Counting the levels of an attractive power law

In the continuum in three dimensions, H = −∇² + V(r) (ħ = 1, mass ½), with V(r) = −1/r^(2/3). For E = −0.04, −0.05 and −0.08, limit the number N(ℓ) of levels below E with angular momentum ℓ, and the total Σ(2ℓ + 1)N(ℓ).

Limits and their constants are rounded outwards to the digits shown (lower ones down, upper ones up), before being turned into whole counts. The tables' limits and the percentages come from the printed numbers.

In t = ln r, N(ℓ) counts the levels of −d²/dt² − q below −λ², where λ = ℓ + ½ and q = r²(E − V). At E = −0.04, q = r^(4/3) − 0.04r², which peaks at r ≈ 68 and vanishes at 125. As q ≤ 92.6 ≤ 10.5², only ℓ ≤ 9 can count (Hardy). Each nodal interval needs its own share of ∫q₊^p dt, where q₊ = max(q, 0) (Bargmann for p = 1, otherwise Glaser–Martin–Grosse–Thirring):
∫q₊ dt ≈ 156.25, times 1/2, gives N ≤ 78.13/λ
∫q₊² dt ≈ 9765.6, times 3/16, gives N ≤ 1832/λ³
∫q₊⁴ dt ≈ 5.7798×10⁷, times 945/8192, gives N ≤ 6668000/λ⁷
∫√q₊ dt ≈ 25.000, times 2/π, gives N ≤ 15.92, as V is monotonic (Calogero–Cohn)
Solvable wells in t, with y ∝ r^b, give both limits. Morse's c + A(2y − y²) has ⌈(√A − √(λ² − c))/|b| − ½⌉ levels. A negative count means none. Interval arithmetic proves:
(a) Aimed at ℓ = 0, y = (r/68)^(5/4) allows q ≥ −0.02 + 92(2y − y²), so N ≥ ⌈7.173 − 4√(λ² + 0.02)/5⌉.
(b) Aimed at ℓ = 0, y = r/68 allows q ≤ 94(2y − y²), so N ≤ ⌈9.196 − λ⌉.
The table has the three integral limits that depend on λ, which are to be rounded down, and the lettered ones, which are to be rounded up. Then come the range that all the limits prove, Calogero and Cohn's included, and the true N from a validated node count.
ℓ | p=1 | p=2 | p=4 | (a) | (b) | proved | N
0 | 156.3 | 14700 | 854000000 | 6.75 | 8.70 | 7–9 | 8
1 | 52.1 | 543 | 391000 | 5.96 | 7.70 | 6–8 | 7
2 | 31.3 | 118 | 11000 | 5.16 | 6.70 | 6–7 | 6
3 | 22.4 | 42.8 | 1040 | 4.37 | 5.70 | 5–6 | 5
4 | 17.4 | 20.2 | 179 | 3.57 | 4.70 | 4–5 | 4
5 | 14.3 | 11.1 | 43.8 | 2.77 | 3.70 | 3–4 | 4
6 | 12.1 | 6.68 | 13.7 | 1.97 | 2.70 | 2–3 | 3
7 | 10.5 | 4.35 | 4.996 | 1.17 | 1.70 | 2 | 2
8 | 9.20 | 2.99 | 2.08 | 0.37 | 0.70 | 1 | 1
9 | 8.23 | 2.14 | 0.96 | −0.43 | −0.30 | 0 | 0
The total, 260, is bracketed by 7 + 18 + 30 + 35 + 36 + 33 + 26 + 30 + 17 = 232 and 9 + 24 + 35 + 42 + 45 + 44 + 39 + 30 + 17 = 285. For ℓ ≤ 9, Bargmann alone allows 1539, and all the integrals 668. Numerically, as λ rises from ½, N drops at λ ≈ 0.60, 1.87, 3.11, 4.33, 5.52, 6.71, 7.88 and 9.04. These have Σλ ≈ 39.06 and Σλ³ ≈ 1816, which are 50% and 99% of their Lieb–Thirring limits, 78.13 and 1832.

At E = −0.05, q = r^(4/3) − 0.05r², which peaks at r ≈ 49 and vanishes at 89.4. As q ≤ 59.26 ≤ 8.5², only ℓ ≤ 7 can count. The integrals are about 100.00, 4000.0, 9697000 and 20.000, so N ≤ 50.01/λ, 750.1/λ³, 1119000/λ⁷ and 12.74.
(a) Aimed at ℓ = 0, y = (r/49)^(5/4) allows q ≥ −0.01 + 59(2y − y²), so N ≥ ⌈5.644 − 4√(λ² + 0.01)/5⌉.
(b) Aimed at ℓ = 0, y = r/49 allows q ≤ 60(2y − y²), so N ≤ ⌈7.246 − λ⌉.
ℓ | p=1 | p=2 | p=4 | (a) | (b) | proved | N
0 | 100.1 | 6010 | 144000000 | 5.23 | 6.75 | 6–7 | 6
1 | 33.4 | 223 | 65500 | 4.44 | 5.75 | 5–6 | 5
2 | 20.1 | 48.1 | 1840 | 3.64 | 4.75 | 4–5 | 4
3 | 14.3 | 17.5 | 174 | 2.84 | 3.75 | 3–4 | 4
4 | 11.2 | 8.24 | 29.95 | 2.04 | 2.75 | 3 | 3
5 | 9.10 | 4.51 | 7.36 | 1.24 | 1.75 | 2 | 2
6 | 7.70 | 2.74 | 2.29 | 0.44 | 0.75 | 1 | 1
7 | 6.67 | 1.78 | 0.84 | −0.36 | −0.25 | 0 | 0
The total, 131, is bracketed by 6 + 15 + 20 + 21 + 27 + 22 + 13 = 124 and 7 + 18 + 25 + 28 + 27 + 22 + 13 = 140.

At E = −0.08, q = r^(4/3) − 0.08r², which peaks at r ≈ 24 and vanishes at 44.2. As q ≤ 23.15 ≤ 5.5², only ℓ ≤ 4 can count. The integrals are about 39.063, 610.35, 225780 and 12.500, so N ≤ 19.54/λ, 114.5/λ³, 26050/λ⁷ and 7.96.
(a) Aimed at ℓ = 0, y = (r/24)^(5/4) allows q ≥ −0.01 + 23(2y − y²), so N ≥ ⌈3.336 − 4√(λ² + 0.01)/5⌉.
(b) Aimed at ℓ = 0, y = r/24 allows q ≤ 24(2y − y²), so N ≤ ⌈4.399 − λ⌉.
ℓ | p=1 | p=2 | p=4 | (a) | (b) | proved | N
0 | 39.1 | 916 | 3340000 | 2.92 | 3.90 | 3–4 | 4
1 | 13.1 | 33.93 | 1530 | 2.13 | 2.90 | 3 | 3
2 | 7.82 | 7.33 | 42.7 | 1.33 | 1.90 | 2 | 2
3 | 5.59 | 2.68 | 4.05 | 0.53 | 0.90 | 1 | 1
4 | 4.35 | 1.26 | 0.70 | −0.27 | −0.10 | 0 | 0
The total, 30, is bracketed by 3 + 9 + 10 + 7 = 29 and 4 + 9 + 10 + 7 = 30.

Where the rounded working above lands on a short decimal, the bound is taken one unit further out, to allow for the digits not shown.